A one-dimensional cluster ABCD with contact forces

The real line holds one particle A of mass 1, one particle B of mass 2, one particle C of mass 1 and a fixed centre D. H = Σpᵢ²/2mᵢ + Σgᵢⱼδ(xᵢ − xⱼ) over six pairs (ħ = 1), where g(AB) = −3, g(AC) = 1, g(AD) = −2, g(BC) = −1, g(BD) = 1 and g(CD) = 0. Is ABCD stable, and where is the bottom E of its spectrum?

Decimal bounds are rounded outwards (lower ones down, upper ones up). Percentages come from the printed bounds.

A pair of reduced mass μ has the cusp exp(−κ|x|), with κ = −μg: κ(AB) = 3 × 2/3 = 2, κ(AC) = −1 × 1/2 = −1/2, κ(AD) = 2 × 1 = 2, κ(BC) = 1 × 2/3 = 2/3, κ(BD) = −1 × 2 = −2 and κ(CD) = 0 × 1 = 0. So AB is bound at −½ × 2 × 3 = −3, AD is bound at −½ × 2 × 2 = −2 and BC is bound at −½ × 2/3 × 1 = −1/3.

Share each particle's kinetic energy equally among its attractive pairs (two for A, two for B, one for C), which then have reduced masses μ(AB) = 4/3, μ(AD) = 2 and μ(BC) = 4/5. Dropping the AC and BD repulsion leaves E ≥ −Σμg²/2 = −52/5 = −10.4000.

Barta: E is at least the least Hψ/ψ of any positive ψ. The product ψ of the six cusps cancels every δ, and decays in each gap at the rate a = Σκ of the pairs spanning it. With vᵢ = −∂ᵢ ln ψ/mᵢ, the twelve orderings up to reflection have
ordering | a | v | Hψ/ψ = −Σ½mv²
ABCD | 7/2, 1/6, 0 | −7/2, 5/3, 1/6, 0 | −107/12
ABDC | 7/2, 1/6, 1/6 | −7/2, 5/3, 0, 1/6 | −107/12
ACBD | 7/2, 14/3, 0 | −7/2, −7/6, 7/3, 0 | −49/4
ACDB | 7/2, 14/3, 2/3 | −7/2, −7/6, 0, 1/3 | −83/12
ADBC | 7/2, −1/2, 1/6 | −7/2, 0, −1/3, 1/6 | −25/4
ADCB | 7/2, −1/2, 2/3 | −7/2, 0, −7/6, 1/3 | −83/12
BACD | 2/3, 1/6, 0 | −1/3, 1/2, 1/6, 0 | −1/4
BADC | 2/3, 1/6, 1/6 | −1/3, 1/2, 0, 1/6 | −1/4
BCAD | 2/3, −1/2, 0 | −1/3, 7/6, −1/2, 0 | −11/12
BDAC | 2/3, 14/3, 1/6 | −1/3, 0, 9/2, 1/6 | −41/4
CABD | 1/6, 14/3, 0 | −1/6, −9/2, 7/3, 0 | −187/12
CBAD | 1/6, −1/2, 0 | −1/6, 1/3, −1/2, 0 | −1/4
The least value, in CABD, proves E ≥ −187/12 ≥ −15.5834. The rate between AD and BC is −1/2, so ψ is not normalizable and is no trial state.

The v need not be a gradient. Squaring ∂ᵢ + mᵢvᵢ proves E ≥ −max Σ½mv² whenever the separation speeds of two neighbours, before and after their exchange, add up to at least −2g: 6 for AB, −2 for AC, 4 for AD, 2 for BC, −2 for BD and 0 for CD. The centre D keeps v = 0. The optimum rounds to this, with v reversed and negated in mirror images.
ordering | v | Σ½mv²
ABCD | −3.07, 1.08, 0.08, 0 | 5.88205
ABDC | −2.8, 1.4, 0, 0.08 | 5.8832
ACBD | −2.09, −1.31, 1.69, 0 | 5.8982
ACDB | −2.92, −1.35, 0, 0.28 | 5.25285
ADBC | −3.43, 0, −0.04, 0.08 | 5.88725
ADCB | −3.07, 0, −1.25, 0.63 | 5.8906
BACD | −2.38, −0.53, 0.48, 0 | 5.92005
BADC | −2.37, −0.57, 0, 0.48 | 5.89455
BCAD | −1.81, 2.08, −0.93, 0 | 5.87175
BDAC | 0, 0, 3.43, 0 | 5.88245
CABD | −0.01, −2.79, 1.41, 0 | 5.8802
CBAD | −0.48, −2.37, −0.57, 0 | 5.89455
In CABD, for instance, CA has −2.78 + 0.78 = −2 with ACBD, AB has 4.2 + 1.8 = 6 with CBAD and BD has −1.41 + 0 = −1.41 with CADB. Hence E ≥ −5.92005.

For an upper bound, let the rate in a gap depend freely on the two groups that it separates: a = 3.4 for A–BCD, 2.2 for B–ACD, 0.077 for C–ABD, 2.1 for D–ABC, 2.1 for AB–CD, 3.5 for AC–BD and 2.1 for AD–BC.
ordering | probability, rounded to sum to 1 | v | Σ½mv² | contacts Σga
ABCD | 0.0050 | −3.4, 0.65, 0, 0 | 6.203 | −10.2 − 2.1 = −12.3
ABDC | 0.1371 | −3.4, 0.65, 0, 0.077 | 6.205 | −10.2 + 2.1 = −8.1
ACBD | 0.0030 | −3.4, −0.1, 0.7, 0 | 6.275 | 3.4 − 3.5 + 2.1 = 2
ACDB | 0.0029 | −3.4, −0.1, 0, 1.1 | 6.995 | 3.4 + 2.2 = 5.6
ADBC | 0.1371 | −3.4, 0, 1.0115, 0.077 | 6.806 | −6.8 + 2.1 − 0.077 = −4.777
ADCB | 0.0048 | −3.4, 0, −0.1, 1.1 | 6.995 | −6.8 − 2.2 = −9
BACD | 0.0078 | −1.1, 0.1, 0, 0 | 1.215 | −6.6 + 2.1 = −4.5
BADC | 0.2120 | −1.1, 0.1, 0, 0.077 | 1.218 | −6.6 − 4.2 = −10.8
BCAD | 0.0078 | −1.1, 0.1, 0, 0 | 1.215 | −2.2 + 2.1 − 4.2 = −4.3
BDAC | 0.1272 | −1.1, 0, 3.423, 0.077 | 7.071 | 2.2 − 7 + 0.077 = −4.723
CABD | 0.1332 | −0.077, −3.423, 0.7, 0 | 6.351 | 0.077 − 10.5 + 2.1 = −8.323
CBAD | 0.2221 | −0.077, −1.0115, 0, 0 | 1.026 | −0.077 − 6.3 − 4.2 = −10.577
The unrounded entries give E ≤ −4.1259, and sums of 3, 8 and 24 such functions give −4.3569, −4.4470 and −4.4868 (0.60 s).

Against E ≤ −4.4868, relative gaps are 132% for shared kinetic energy, 247% for Barta and 31% for the unrounded v, whose bound is −5.8859 (50 ms). Dropping the AC repulsion lowers that to −6.136. Dropping the BD repulsion lowers that to −6.339.

The same bound on the fragments gives thresholds of at least −5.8573 for C + ABD, at least −3.0434 for D + ABC, −3 for AB + CD, −7/3 for AD + BC, at least −2.0001 for B + ACD, at least −0.3334 for A + BCD and 0 for AC + BD. The upper bound is not below the value for C + ABD, so stability is left open.